Rydberg blockade on a 26-site patch of the honeycomb lattice, at detuning Δ = 2

26 atoms sit on a triangular grid of spacing 1 (dots are empty):
   .   1   .   2   3   .   .
 4   .   5   6   .   7   8
   9  10   .  11  12   .  13
14   .  15  16   .  17  18
  19  20   .  21  22   .  23
 .   .  24  25   .  26   .
A radius of 1.9 blockades 83 pairs. No such pair may be doubly excited. In units of half the Rabi frequency, H = −Σ σˣᵢ − Δk on the allowed configurations, where k counts excited atoms and Δ = 2. Bound the lowest energy E₀.

Bounds, including those on Hψ/ψ, ⟨k⟩ and the cliques' levels, are rounded outwards (lower ones down, upper ones up). Widths come from the printed bounds.

Keeping the blockade only inside the cliques {1}, {2,5,6,11}, {3,7,8,12}, {4,9,10,14}, {13,17,18,23}, {15,19,20,24}, {16,21,22,25}, {26} enlarges the space, which can only lower the energy. Each clique is then a superatom whose drive grows as √size, with lowest level −(2 + √(4 + 4×4))/2 > −3.237 and −(2 + √(4 + 4×1))/2 > −2.415, so E₀ ≥ −6×3.237 − 2×2.415 = −24.252.

Off-diagonal elements are ≤ 0, so E₀ ≥ min Hψ/ψ for any ψ > 0 (Barta). The N(k) configurations with k excitations leave at most F(k) atoms free to be excited. Take ψ = 0.94ᵏ. Then Hψ/ψ (last column) is lowest for an excited set that leaves the most free:
k | N | such a set | its free atoms | F | −k/0.94 − 2k − 0.94F ≥
0 | 1 | {} | {1…26} | 26 | −24.44
1 | 26 | {1} | {2,3,7,8,9,11…26} | 21 | −22.81
2 | 242 | {1,2} | {8,9,12…26} | 17 | −22.11
3 | 1020 | {1,2,8} | {9,14,15,16,17,19…26} | 13 | −21.42
4 | 2045 | {1,2,8,23} | {9,14,15,16,19,20,21,22,24,25} | 10 | −21.66
5 | 1884 | {1,2,12,13,26} | {9,14,15,19,20,24,25} | 7 | −21.9
6 | 715 | {1,2,12,13,25,26} | {9,14,15,19} | 4 | −22.15
7 | 88 | {1,2,12,13,14,15,25} | {26} | 1 | −22.39
8 | 1 | {1,2,12,13,14,15,25,26} | {} | 0 | −24.52
So this ψ gives E₀ ≥ −24.52. From above, ψ = 1.3ᵏ weights the rows by N×1.69ᵏ ≈ 1, 43.9, 691, 4923, 16,682, 25,973, 16,658, 3465, 66.5. The unrounded weights give ⟨k⟩ ≥ 4.927, so E₀ ≤ −(2 + 2/1.3)⟨k⟩ ≤ −17.43.

Now let ψ be any function of k. Barta gives E₀ ≥ −22.08 if every ratio r(k) = ψ(k+1)/ψ(k) has F(k)r(k) ≤ 22.08 − 2k − k/r(k−1). Rounding each down:
  r(0) = 22.08/26 → 0.849
  r(1) = (22.08 − 2 − 1/0.849)/21 → 0.9
  r(2) = (22.08 − 4 − 2/0.9)/17 → 0.932
  r(3) = (22.08 − 6 − 3/0.932)/13 → 0.989
  r(4) = (22.08 − 8 − 4/0.989)/10 → 1.003
  r(5) = (22.08 − 10 − 5/1.003)/7 → 1.013
  r(6) = (22.08 − 12 − 6/1.013)/4 → 1.039
  r(7) = (22.08 − 14 − 7/1.039)/1 → 1.342
and finally 22.08 − 16 − 8/1.342 ≈ 0.12 ≥ 0. This is a tridiagonal eigenproblem with squared off-diagonals (k+1)F(k) = 26, 42, 51, 52, 50, 42, 28, 8. Rayleigh's upper bound replaces F(k) by its mean (k+1)N(k+1)/N(k), giving 26, 2²×242/26 ≈ 37.2, 3²×1020/242 ≈ 37.9, 4²×2045/1020 ≈ 32.1, 5²×1884/2045 ≈ 23.0, 6²×715/1884 ≈ 13.7, 7²×88/715 ≈ 6.03, 8²×1/88 ≈ 0.727.

Or each excited atom brings its own factor:
atoms | neighbours | factor | true occupation ≈
1, 26 | 1: {4,5,6,10} | 1.44 | 0.84
4, 23 | 4: {1,9,10,14} | 0.79 | 0.005
2, 25 | 2: {3,5,6,7,11} | 1.29 | 0.84
3, 24 | 3: {2,6,7,8,12} | 0.75 | 0.01
8, 19 | 8: {3,7,12,13,18} | 0.75 | 0.01
13, 14 | 13: {7,8,17,18,23} | 1.1 | 0.82
9, 18 | 9: {4,5,10,14,15,19} | 0.92 | 0.01
5, 22 | 5: {1,2,6,9,10,11,15} | 0.63 | 0.0004
7, 20 | 7: {2,3,8,11,12,13,17} | 0.75 | 0.001
6, 21 | 6: {1,2,3,5,10,11,12,16} | 0.48 | 0.0003
10, 17 | 10: {1,4,5,6,9,14,15,16,20} | 0.48 | 0.001
11, 16 | 11: {2,5,6,7,12,15,16,17,21} | 0.79 | 0.002
12, 15 | 12: {3,6,7,8,11,16,17,18,22} | 1.1 | 0.81
Of the 6022 configurations, none is worse than the first of these three:
  {1,2,12,13,14,15,25,26} excited, none free: −16 − 2/1.44 − 2/1.29 − 4/1.1 ≥ −22.576
  {1,2,8,9,20,21,23} excited, none free: −14 − 1/1.44 − 1/1.29 − 2/0.75 − 1/0.92 − 1/0.48 − 1/0.79 ≥ −22.573
  {1,2,8,9,16,17,24} excited, none free: −14 − 1/1.44 − 1/1.29 − 2/0.75 − 1/0.92 − 1/0.79 − 1/0.48 ≥ −22.573
So E₀ ≥ −22.576, against −24.52 with one factor.

Barta's and Rayleigh's bounds, each optimized separately, with parameters counted after symmetry and widths relative to the 3.4043 that driving provably gains below −16:
  ψ(k), from the two tridiagonal eigenvalues (8 parameters): [−22.0724, −17.6458], 130%
  a factor per excited atom (13 parameters, 0.1 s): [−22.5641, −19.3914], 93%
  × a function of k (20 parameters, 0.1 s): [−21.0585, −19.3937], 49%
  × a factor per free atom (33 parameters, 0.6 s): [−19.7601, −19.4027], 10%
  × pair factors at distance 2 in the blockade graph (89 parameters, 5 s): [−19.5338, −19.4033], 3.8%
  eigenvector (all 6022 configurations): [−19.4044, −19.4043]

Elsewhere ψ(k) gives [−5.26, −4.89] at Δ = −4, [−12.87, −10.49] at Δ = 0 and [−160.41, −160.03] at Δ = 20. For large Δ the ends approach −8Δ − 8/Δ and −8Δ − 0.727/Δ.